When does a star of 3 + 1 relativistic bosons with masses 1 and 2 collapse?

In the 3D continuum, H = Σ √(pᵢ² + mᵢ²) − GΣ mᵢmⱼ/rᵢⱼ, with ħ = c = 1. The bosons are 3 of mass 1 (A) and 1 of mass 2 (B). Bound G*, the coupling beyond which H has no lower bound.

Final and intermediate bounds are rounded outwards (lower ones down, upper ones up), with each t rounded up. Gaps come from the printed bounds.

1. Sharing out the pairs. By Kato's inequality, √(p² + m²) ≥ |p| ≥ 2/(πr) about any point. Split each pair's attraction between its two ends, and call a particle's total its load. Then H ≥ 0 if G times every load is at most 2/π. In units of G, the strengths total 3 for AA and 6 for AB.
Split evenly, each A carries (3 + 0.5·6)/3 = 2 and B carries (0.5·6) = 3. So G* ≥ 2/(π·3) ≥ 0.2122.
If A takes 0.63 of AB, each A carries (3 + 0.63·6)/3 = 2.26 and B carries (0.37·6) = 2.22. So G* ≥ 2/(π·2.26) ≥ 0.2816.

2. A collapsing state. √(p² + m²) ≤ |p| + m, and e^(−ar) has ⟨|p|⟩ = 8a/(3π). Clouds from e^(−ar) and e^(−br) have ⟨1/r₁₂⟩ = ab(a² + 3ab + b²)/(a + b)³, which is 5a/8 at a = b. Put A in e^(−4λr) and B in e^(−5λr). The kinetic energy is at most the rest mass plus 136λ/(3π). The attraction is Gλ times 3·5·4/8 + 6·4·5·(4² + 3·4·5 + 5²)/9³ ≥ 24.125. If that wins, ⟨H⟩ → −∞ as λ grows, so G* ≤ 136/(3π·24.125) ≤ 0.5982.

Result: 0.2816 ≤ G* ≤ 0.5982. Relative to the upper bound, 0.5982, the gaps are 64.5% (even split) and 52.9% (tuned split).

Below collapse, use √(p² + m²) ≥ t|p| + m√(1 − t²) with t ≥ πG·load/2, so that t|p| cancels each load. From above, ⟨√(p² + m²)⟩ ≤ √(⟨p²⟩ + m²). At G = 0.2, t = 0.710, 0.698 puts the lowest energy above 3·√(1 − 0.710²) + 2·√(1 − 0.698²) ≥ 3.544. Step 2's state at λ = 0.084 puts it below 3·√(0.336² + 1²) + √(0.42² + 2²) − 0.2·0.084·24.125 ≤ 4.804, against the rest mass 5.

Second case. The bosons are 3 of mass 1 (A) and 1 of mass 4 (B).

1. Sharing out the pairs. In units of G, the strengths total 3 for AA and 12 for AB.
Split evenly, each A carries (3 + 0.5·12)/3 = 3 and B carries (0.5·12) = 6. So G* ≥ 2/(π·6) ≥ 0.1061.
If A takes 0.69 of AB, each A carries (3 + 0.69·12)/3 = 3.76 and B carries (0.31·12) = 3.72. So G* ≥ 2/(π·3.76) ≥ 0.1693.

2. A collapsing state. Put A in e^(−3λr) and B in e^(−4λr). The kinetic energy is at most the rest mass plus 104λ/(3π). The attraction is Gλ times 3·5·3/8 + 12·3·4·(3² + 3·3·4 + 4²)/7³ ≥ 31.234. If that wins, ⟨H⟩ → −∞ as λ grows, so G* ≤ 104/(3π·31.234) ≤ 0.3533.

Result: 0.1693 ≤ G* ≤ 0.3533. Relative to the upper bound, 0.3533, the gaps are 70.0% (even split) and 52.1% (tuned split).

At G = 0.1, t = 0.591, 0.585 puts the lowest energy above 3·√(1 − 0.591²) + 4·√(1 − 0.585²) ≥ 5.664. Step 2's state at λ = 0.11 puts it below 3·√(0.33² + 1²) + √(0.44² + 4²) − 0.1·0.11·31.234 ≤ 6.840, against the rest mass 7.

Third case. The bosons are 3 of mass 1 (A) and 1 of mass 6 (B).

1. Sharing out the pairs. In units of G, the strengths total 3 for AA and 18 for AB.
Split evenly, each A carries (3 + 0.5·18)/3 = 4 and B carries (0.5·18) = 9. So G* ≥ 2/(π·9) ≥ 0.0707.
If A takes 0.71 of AB, each A carries (3 + 0.71·18)/3 = 5.26 and B carries (0.29·18) = 5.22. So G* ≥ 2/(π·5.26) ≥ 0.1210.

2. A collapsing state. Put A in e^(−2λr) and B in e^(−3λr). The kinetic energy is at most the rest mass plus 72λ/(3π). The attraction is Gλ times 3·5·2/8 + 18·2·3·(2² + 3·2·3 + 3²)/5³ = 30.534. If that wins, ⟨H⟩ → −∞ as λ grows, so G* ≤ 72/(3π·30.534) ≤ 0.2502.

Result: 0.1210 ≤ G* ≤ 0.2502. Relative to the upper bound, 0.2502, the gaps are 71.7% (even split) and 51.6% (tuned split).

At G = 0.09, t = 0.744, 0.738 puts the lowest energy above 3·√(1 − 0.744²) + 6·√(1 − 0.738²) ≥ 6.053. Step 2's state at λ = 0.22 puts it below 3·√(0.44² + 1²) + √(0.66² + 6²) − 0.09·0.22·30.534 ≤ 8.710, against the rest mass 9.